Enclosing the natural occupation numbers of MgBr⁻

MgBr⁻ has a bond of 2.65 Å, with z pointing from Mg to Br. Ĥ is the Coulomb Hamiltonian of 10 electrons (38 more are frozen) in 8 orbitals: 10σ² 11σ² 5π⁴ 12σ² of Hartree–Fock (RHF) in aug-cc-pVDZ, and the 3 virtual combinations closest to the ANO-RCC-MB space. Its rounded integrals define a finite-basis problem, not the continuum one. Energies are in mEh, with totals counted from E(RHF) = −2772.100 Eh. The Fock levels are 10σ −776 (93% on Br), 11σ −255 (87% on Br), 5π −219 (97% on Br), 12σ −58 (94% on Mg), 6π 235 (97% on Mg) and 13σ 330 (86% on Mg). Percentages are uncertified weights of orbitals on atoms and, below, of vectors in excitations i → a of the RHF determinant (only the largest are listed).

ψ is the lowest of 328 ¹A₁ states (in C₂v), and n₁ ≥ … ≥ n₈ are the eigenvalues of its spin-summed one-electron density matrix. Given sharp floors L under its energy and β under the next level, bound them from the energies E and occupations of trial states φ: configuration interaction truncated by excitation rank. Bounds are rounded outwards. Widths are taken from the printed bounds; other table entries, intermediate steps and diagnostics use unrounded values.

As an exception, sums of occupations come from their rounded bounds. The margin (±) from Weyl's inequality is rounded up.

The second ¹A₁ level (79% 12σ → 13σ), rounded down, is β = 215. A verified Cholesky factorization of Ĥ − β plus a rank-one term proves that only ψ lies below it (this step needs the whole matrix, and is not timed below). A converged Temple bound gives L ≈ −23.442496. By Eckart, the angle between φ and ψ has sin²θ ≤ (E − L)/(β − L). Half of any orbital's occupation is a probability, sin²α, and no measurement separates two states by more than their angle, so α moves by at most θ. By min–max this holds for each n_k.

CISD lies 0.42811 above L, so θ ≤ arcsin √(0.42811/238.442) ≈ 0.04239. Its n₆ = 0.0538 has α = 0.1648, so ψ's lies between 2 sin²(0.1648 − θ) and 2 sin²(0.1648 + θ), in [0.029, 0.085]. Its n₅ = 1.8876 has α = 1.3314, so ψ's lies between 2 sin²(1.3314 − θ) and 2 sin²(1.3314 + θ), in [1.845, 1.924]. Weyl's inequality with the trace distance gives only n₆ = 0.0538 ± 0.0848, which does not even prove it positive. The last column divides by the uncertified true n₆ = 0.0554.
φ | dimension | ms to find φ | E − L | θ ≤ | true θ (uncertified) | n₅ of φ | of ψ | n₆ of φ | of ψ | width/n₆
RHF | 1 | <0.1 | 23.4 | 0.319 | 0.25 | 2 | [1.803, 2] | 0 | [0, 0.197] | 3.6
CISD | 44 | 0.8 | 0.428 | 0.0424 | 0.021 | 1.8876 | [1.845, 1.924] | 0.0538 | [0.029, 0.085] | 1.0
CISDT | 127 | 1 | 0.215 | 0.0301 | 0.014 | 1.8870 | [1.857, 1.914] | 0.0542 | [0.036, 0.076] | 0.72
CISDTQ | 251 | 6 | 0.00289 | 0.00349 | 0.0013 | 1.8849 | [1.8816, 1.8882] | 0.0554 | [0.0531, 0.0577] | 0.083

With CISDTQ's θ ≤ 0.00349:
occupation | φ's natural orbital | in φ | α | in ψ
n₁ | 88% 10σ | 1.9999 | 1.5652 | [1.99983, 2]
n₂, n₃ | 100% 5π | 1.9979 | 1.5380 | [1.99737, 1.99829]
n₄ | 85% 11σ | 1.9955 | 1.5234 | [1.9948, 1.9962]
n₅ | 96% 12σ | 1.8849 | 1.3285 | [1.8816, 1.8882]
n₆, n₇ | 100% 6π | 0.0554 | 0.1672 | [0.0531, 0.0577]
n₈ | 100% 13σ | 0.0132 | 0.0813 | [0.0121, 0.0144]

The weak occupations, from n₆ on, add up to [0.118, 0.130], while 10 less the others gives [0.119, 0.130]. Between 0.02 and 1.98, a common rule for choosing active orbitals, lie n₅ to n₇, and provably no others. Lowering L by 0.1 would widen n₆ to [0.042, 0.070], by 1 to [0.020, 0.106] and by 10 to [0, 0.261].

Varying Mg–Br, with new orbitals, CISDTQ gives:
Mg–Br | E − L | β − L | θ ≤ | n₅ of φ | of ψ | n₆ of φ | of ψ
2.30 Å | 0.00229 | 253 | 0.00301 | 1.8980 (12σ) | [1.8953, 1.9007] | 0.0508 (6π) | [0.0488, 0.0527]
2.65 Å | 0.00289 | 238 | 0.00349 | 1.8849 (12σ) | [1.8816, 1.8882] | 0.0554 (6π) | [0.0531, 0.0577]
3.10 Å | 0.00222 | 220 | 0.00318 | 1.8735 (12σ) | [1.8703, 1.8766] | 0.0574 (6π) | [0.0553, 0.0596]
3.60 Å | 0.000706 | 210 | 0.00184 | 1.8652 (12σ) | [1.8633, 1.8670] | 0.0569 (6π) | [0.0557, 0.0582]
4.20 Å | 7.99×10⁻⁵ | 206 | 0.000623 | 1.8585 (12σ) | [1.8578, 1.8592] | 0.0556 (6π) | [0.05520, 0.05603]